A particle in a floor plan of 16 rectangles

· A B C D E
F G H I J K
L M N O P ·

The columns are 3, 4, 4, 2, 2 and 1 wide, and the rows, from the top, 2, 1 and 3 high. Bound the lowest eigenvalue λ of the continuum −∇² in the lettered region, with ψ = 0 on its walls. Where is the coarse lower bound's slack?

Bounds are rounded outwards (lower ones down, upper ones up). Gaps come from the printed bounds.

Enlarging the region lowers λ, so the enclosing 16×6 box gives λ ≥ π²(1/256 + 1/36) ≥ 0.3127. Rounding it into a disc of the same area 87 also lowers it (Faber–Krahn), so λ ≥ 2.4048²π/87 ≥ 0.2088. Along a wall-to-wall chord of length ℓ, the kinetic energy is at least π²/ℓ² per unit probability. Summed over the axis-parallel chords through a point, 1/ℓ² is 1/256 + 1/36 = 73/2304 in G, H, I and J; 1/225 + 1/36 = 29/900 in M, N, O and P; 1/169 + 1/36 = 205/6084 in A, B, C and D; 1/256 + 1/16 = 17/256 in F; 1/225 + 1/16 = 241/3600 in L; 1/256 + 1/9 = 265/2304 in K; and no less in E. So λ ≥ 73π²/2304 ≥ 0.3127.

The inscribed 12×6 rectangle ABCDGHIJMNOP gives λ ≤ 5π²/144 ≤ 0.3427. A better trial state mixes the normalized ground states of three rectangles, each extended by zero: u₁ on ABCDGHIJMNOP (12×6, level 0.3427), u₂ on FGHIJLMNOP (15×4, level 0.6608) and u₃ on ABCDEGHIJK (13×3, level 1.156). Where they overlap, (∫uᵢuⱼ, ∫∇uᵢ·∇uⱼ) is (0.753, 0.240) for u₁u₂; (0.593, 0.198) for u₁u₃; (0.0657, −0.312) for u₂u₃. These are rounded to the safe side, and ψ = 20u₁ + 2u₂ + u₃ has ∫ψ² ≥ 489.2228 and ∫|∇ψ|² ≤ 166.7512, so λ ≤ 0.3409.

Hersch's method gives each shared edge its own number p, and adds p∫ψ² over that edge to the energy on one side and −p∫ψ² on the other, which changes nothing in total. Each rectangle then separates into intervals with these Robin coefficients at their ends (∞ at walls), and λ is at least the lowest rectangle's level. The table gives each interval's two coefficients and its ground state, with rounded constants and coordinates measured within the rectangle, and adds up the exact levels, each rounded down.

rectangle | x ends: ground state | y ends: ground state | level ≥
A | (∞, −0.074): sin(0.339x) | (−0.348, ∞): sin(0.463(2−y)) | 0.1148 + 0.2146 = 0.3294
B | (0.074, 0.143): cos(0.223x − 0.32) | (−0.298, ∞): sin(0.529(2−y)) | 0.0496 + 0.2796 = 0.3292
C | (−0.143, 0.361): sin(0.224(2−x) + 0.55) | (−0.298, ∞): sin(0.529(2−y)) | 0.0500 + 0.2796 = 0.3296
D | (−0.361, 1.043): sinh(0.156(2−x) + 0.15) | (−0.238, ∞): sin(0.595(2−y)) | −0.0245 + 0.3542 = 0.3297
E | (−1.043, ∞): sinh(0.361(1−x)) | (−0.148, ∞): sin(0.678(2−y)) | −0.1302 + 0.4595 = 0.3293
F | (∞, −1.02): sinh(1.02x) | (−0.499, ∞): sin(1.17(1−y)) | −1.0311 + 1.3609 = 0.3298
G | (1.02, −0.096): sin(0.240x + 0.23) | (−0.035, 0.348): cos(0.521y + 0.067) | 0.0574 + 0.2719 = 0.3293
H | (0.096, 0.148): cos(0.236x − 0.39) | (0.003, 0.298): cos(0.523y − 0.0057) | 0.0558 + 0.2738 = 0.3296
I | (−0.148, 0.386): sin(0.231(2−x) + 0.54) | (0.005, 0.298): cos(0.525y − 0.0095) | 0.0532 + 0.2760 = 0.3292
J | (−0.386, 1.702): sin(0.0234(2−x) + 0.014) | (0.105, 0.238): cos(0.574y − 0.18) | 0.0005 + 0.3294 = 0.3299
K | (−1.702, ∞): sinh(1.56(1−x)) | (∞, 0.148): sin(1.66y) | −2.4252 + 2.7547 = 0.3295
L | (∞, −0.509): sinh(0.442x) | (∞, 0.499): sin(0.725y) | −0.1953 + 0.5250 = 0.3297
M | (0.509, −0.101): sin(0.180x + 0.34) | (∞, 0.035): sin(0.545y) | 0.0323 + 0.2969 = 0.3292
N | (0.101, 0.149): cos(0.239x − 0.40) | (∞, −0.003): sin(0.522y) | 0.0572 + 0.2721 = 0.3293
O | (−0.149, 0.41): sin(0.243(2−x) + 0.53) | (∞, −0.005): sin(0.520y) | 0.0589 + 0.2708 = 0.3297
P | (−0.41, ∞): sin(0.361(2−x)) | (∞, −0.105): sin(0.447y) | 0.1302 + 0.1994 = 0.3296

Hence λ ≥ 0.3292, set by B, I and M. Subdividing tightens this. Each row below uses the optimal p on its grid for the lower bound, and Rayleigh–Ritz with piecewise biquadratic functions for the upper one. Graded parts grow as 1:3:5:… from both ends.

parts per side | numbers p | functions | lower | upper | gap/upper | time
1 | 23 | 47 | 0.3294 | 0.3343 | 1.5% | 9 ms
2 equal | 110 | 221 | 0.3306 | 0.3326 | 0.60% | 30 ms
4 equal | 476 | 953 | 0.33139 | 0.33228 | 0.27% | 50 ms
8 equal | 1976 | 3953 | 0.33180 | 0.33220 | 0.12% | 0.2 s
8 graded | 1976 | 3953 | 0.33196 | 0.33217 | 0.063% | 0.2 s
16 graded | 8048 | 16097 | 0.332097 | 0.332153 | 0.017% | 1.1 s

The certificate's 0.3292 closes 85% of the gap between the chords' 0.3127 and the upper bound 0.332153.

With undivided rectangles, the best p makes all 16 levels equal, and their Lagrange multipliers act as probabilities. On the best trial state the 16 inequalities have a total slack of 0.332153 − 0.3294 ≈ 0.0028. The shares, uncertified, are:

rectangle | multiplier | trial probability | slack
N | 27.3% | 28.1% | 0.1%
H | 16.7% | 17.1% | 0.3%
M | 14.0% | 13.2% | 15.9%
B | 10.8% | 11.0% | 1.2%
G | 7.9% | 7.4% | 43.7%
O | 7.2% | 7.4% | 0.2%
I | 4.5% | 4.6% | 0.1%
A | 4.7% | 4.5% | 11.6%
C | 2.9% | 3.0% | 0.1%
P | 1.4% | 1.4% | 2.9%
J | 1.0% | 1.0% | 14.9%
D | 0.8% | 0.7% | 1.4%
L | 0.7% | 0.5% | 1.3%
F | 0.1% | 0.1% | 4.6%
E | <0.1% | <0.1% | 0.2%
K | <0.1% | <0.1% | 1.5%